Laser alignment of diiodoamine at 1 GW/cm²

Treat diiodoamine (SMILES INI) as a rigid rotor with polarizabilities 17.99, 10.3 and 9.79 Å³ along its principal axes of inertia a, b and c (B3LYP/def2-TZVPPD), in a linearly polarized, nonresonant laser. With no angular momentum about the polarization, a state is a function of the polarization's direction n = (x, y, z) in that frame. In GHz, with L = −i n×∇ on the unit sphere, rounded rotational constants, a coupling of 0.3163 per Å³·GW/cm² and an isotropic shift dropped,

H = 25.32 L_x² + 0.6329 L_y² + 0.6186 L_z² − 2.59x² − 0.16y².

Ignoring nuclear spin, bound the ground level E, the distance δ to the lowest level that is odd under n → −n, and the alignment ⟨x²⟩. All claims are about this model, not about experiment.

Bounds, including derived ones, are rounded outwards (lower ones down, upper ones up). Percentages come from the printed numbers.

Write X = x², Y = y² and Z = z², so that X + Y + Z = 1. Since ‖(iL_x − w·yz)ψ‖² ≥ 0, L_x² ≥ w(Z − Y) − w²YZ for any real w, and cyclically for the other axes. The choices w = (−0.0025, 1.287, −1.286) give

25.32 L_x² ≥ −0.0633(Z − Y) − 0.00015825YZ,
0.6329 L_y² ≥ 0.8145423(X − Z) − 1.0483159401ZX,
0.6186 L_z² ≥ −0.7955196(Y − X) − 1.0230382056XY,

so H ≥ U ≈ −0.9799X − 0.8922Y − 0.8778Z − 0.0002YZ − 1.0483ZX − 1.023XY. A quadratic on a triangle is lowest at a corner, or at a stationary point of an edge or of the inside. The corners give −0.9799, −0.8922 and −0.8778, and the stationary points −1.1935 at (0.549, 0, 0.451) and −1.1937 at (0.543, 0.457, 0). Hence E ≥ −1.194, where the potential alone gives −2.59.

The table shows what each square is worth, with the other w's optimized again. If the w's add to zero, U is the local energy of the exponential of a quadratic form, as in Barta's method. Slack is the distance to the best upper bound below, −1.0810372, relative to the zero-point energy 1.51.

choice | bound | slack
all three free | −1.194 | 7.5%
sum zero: (−0.0025, 1.3, −1.2975) | −1.195 | 7.5%
without 25.32 L_x² | −1.195 | 7.5%
without 0.6329 L_y² | −1.466 | 25%
without 0.6186 L_z² | −1.460 | 25%

Here the third free parameter gains almost nothing over Barta's form.

From above, a constant has energy −2.75/3, so E ≤ −0.916, too high by 11% of the zero-point energy. To converge, keep the spherical harmonics of one parity up to degree J (Ritz's upper bound), and among the rest replace the potential by −2.59. That lowers H and leaves only degree J + 2 coupled, while higher degrees lie above 0.6186(J + 4)(J + 5) − 2.59.

J (even, odd) | E | odd level | δ | time
0, 1 | [−1.16, −0.91] | [−0.416, −0.334] | [0.49, 0.83] | 10 ms
2, 3 | [−1.0813, −1.0795] | [−0.40074, −0.40049] | [0.6787, 0.6809] | 10 ms
4, 5 | [−1.0810394, −1.0810372] | [−0.40071990, −0.40071973] | [0.680317, 0.680320] | 20 ms

This passes the three squares at J = 0. Without the laser δ would be 1.2515, so it is now 0.54 of that. E is concave in the coefficient 2.59 of −x², with slope −⟨x²⟩. It is at least −1.067017 at 2.56 and −1.095114 at 2.62, and at most −1.081037 midway. So (−1.067017 + 1.081037)/0.03 ≤ ⟨x²⟩ ≤ (−1.081037 + 1.095114)/0.03, and the a axis of diiodoamine has 0.4673 ≤ ⟨x²⟩ ≤ 0.4693. The last Ritz state has means (0.468, 0.266, 0.266) for (X, Y, Z), uncertified.

Gaps and ratios use the printed bounds unless stated. Intermediate decimals and uncertified values are each rounded from full precision.